A particle on a graph of eight sites and nine bonds with four leads

A particle hops with amplitude −1 along the bonds 1–2, 2–3, 2–4, 3–5, 4–5, 4–6, 5–7, 6–7, 6–8, and along semi-infinite chains: one at site 4, one at site 5, one at site 6 and one at site 7. The graph's sites have energies ε, and the chains' sites 0. Is the bottom of the spectrum, E₀, a bound state below the band edge −2?
  (a) ε = (1, 1, −1, −1, 1, −1, −1, 1)
  (b) ε = (0, 0, 0, 1, 1, 0, 0, 0)
  (c) ε = (−1, 1, 0, 0, 0, 1, 1, 0)
  (d) ε = (0, 0, 0, 1, 1, 1, 0, 0)

Bounds are rounded outwards (lower ones down, upper ones up). Percentages come from the rounded numbers as printed.

(a) No hopping is positive, so for any positive ψ, H minus the ratios Hψ/ψ is a sum of squares. The least ratio is therefore a lower bound, even if ψ is not normalizable. Let ψ change by a factor x with each step out along a chain, where the ratio is then −x − 1/x. With x = 1/3 and ψ = (2, 6, 7, 16, 9, 17, 13, 4), Hψ on the graph is
  2 − 6 = −4, 6 − 2 − 7 − 16 = −19, −7 − 6 − 9 = −22, −16 − 6 − 9 − 17 − 16/3 = −160/3, 9 − 7 − 16 − 13 − 3 = −30, −17 − 16 − 13 − 4 − 17/3 = −167/3, −13 − 9 − 17 − 13/3 = −130/3, 4 − 17 = −13
The least ratio is −10/3 there and −10/3 outside, so E₀ ≥ −10/3 ≥ −3.3334.

For an upper bound, take x = 1/3 and ψ = (1, 3, 3, 9, 5, 9, 7, 2). A chain at site i has the amplitudes ψᵢx, ψᵢx², …, which add ψᵢ²x²/(1 − x²) to the squared norm and −2ψᵢ²x/(1 − x²) to the energy. Over the chains Σψᵢ² = 236, so ⟨H⟩ = [−2(3 + 9 + 27 + 15 + 45 + 81 + 35 + 63 + 18) + 1 + 9 − 9 − 81 + 25 − 81 − 49 + 4 − 236·(3/4)]/[259 + 236·(1/8)] = −1900/577 ≤ −3.2928. As that is below −2, the particle binds.

Hence −3.3334 ≤ E₀ ≤ −3.2928, a gap of 3.1% of the trial state's binding energy (3.2928 − 2 = 1.2928). Numerically (uncertified) E₀ ≈ −3.2976, so the lower bound has 88% of the slack.

(b) With x = 1/2 and ψ = (7, 17, 15, 21, 20, 27, 23, 11), Hψ is
  −17, −7 − 15 − 21 = −43, −17 − 20 = −37, 21 − 17 − 20 − 27 − 21/2 = −107/2, 20 − 15 − 21 − 23 − 10 = −49, −21 − 23 − 11 − 27/2 = −137/2, −20 − 27 − 23/2 = −117/2, −27
The least ratio is −107/42 there and −5/2 outside, so E₀ ≥ −107/42 ≥ −2.5477.

For an upper bound, take x = 1/2 and ψ = (2, 5, 4, 6, 6, 8, 7, 3). Over the chains Σψᵢ² = 185, so ⟨H⟩ = [−2(10 + 20 + 30 + 24 + 36 + 48 + 42 + 56 + 24) + 36 + 36 − 185·(4/3)]/[239 + 185·(1/3)] = −1132/451 ≤ −2.5099. As that is below −2, the particle binds.

Hence −2.5477 ≤ E₀ ≤ −2.5099, a gap of 7.4% of the trial state's binding energy (2.5099 − 2 = 0.5099). Numerically E₀ ≈ −2.5129, so the lower bound has 92% of the slack.

(c) With x = 1/2 and ψ = (7, 10, 11, 18, 18, 10, 9, 4), Hψ is
  −7 − 10 = −17, 10 − 7 − 11 − 18 = −26, −10 − 18 = −28, −10 − 18 − 10 − 9 = −47, −11 − 18 − 9 − 9 = −47, 10 − 18 − 9 − 4 − 5 = −26, 9 − 18 − 10 − 9/2 = −47/2, −10
The least ratio is −47/18 there and −5/2 outside, so E₀ ≥ −47/18 ≥ −2.6112.

For an upper bound, take x = 1/2 and ψ = (3, 5, 5, 9, 9, 5, 5, 2). Over the chains Σψᵢ² = 212, so ⟨H⟩ = [−2(15 + 25 + 45 + 45 + 81 + 45 + 45 + 25 + 10) − 9 + 25 + 25 + 25 − 212·(4/3)]/[275 + 212·(1/3)] = −2666/1037 ≤ −2.5708. As that is below −2, the particle binds.

Hence −2.6112 ≤ E₀ ≤ −2.5708, a gap of 7.1% of the trial state's binding energy (2.5708 − 2 = 0.5708). Numerically E₀ ≈ −2.5756, so the lower bound has 88% of the slack.

(d) With x = 6/11 and ψ = (11, 24, 21, 25, 25, 21, 25, 9), Hψ is
  −24, −11 − 21 − 25 = −57, −24 − 25 = −49, 25 − 24 − 25 − 21 − 150/11 = −645/11, 25 − 21 − 25 − 25 − 150/11 = −656/11, 21 − 25 − 25 − 9 − 126/11 = −544/11, −25 − 21 − 150/11 = −656/11, −21
The least ratio is −656/275 there and −157/66 outside, so E₀ ≥ −656/275 ≥ −2.3855.

For an upper bound, take x = 5/9 and ψ = (3, 6, 5, 6, 6, 5, 6, 2). Over the chains Σψᵢ² = 133, so ⟨H⟩ = [−2(18 + 30 + 36 + 30 + 36 + 30 + 36 + 30 + 10) + 36 + 36 + 25 − 133·(45/28)]/[207 + 133·(25/56)] = −5030/2131 ≤ −2.3603. As that is below −2, the particle binds.

Hence −2.3855 ≤ E₀ ≤ −2.3603, a gap of 7.0% of the trial state's binding energy (2.3603 − 2 = 0.3603). Numerically E₀ ≈ −2.3634, so the lower bound has 88% of the slack.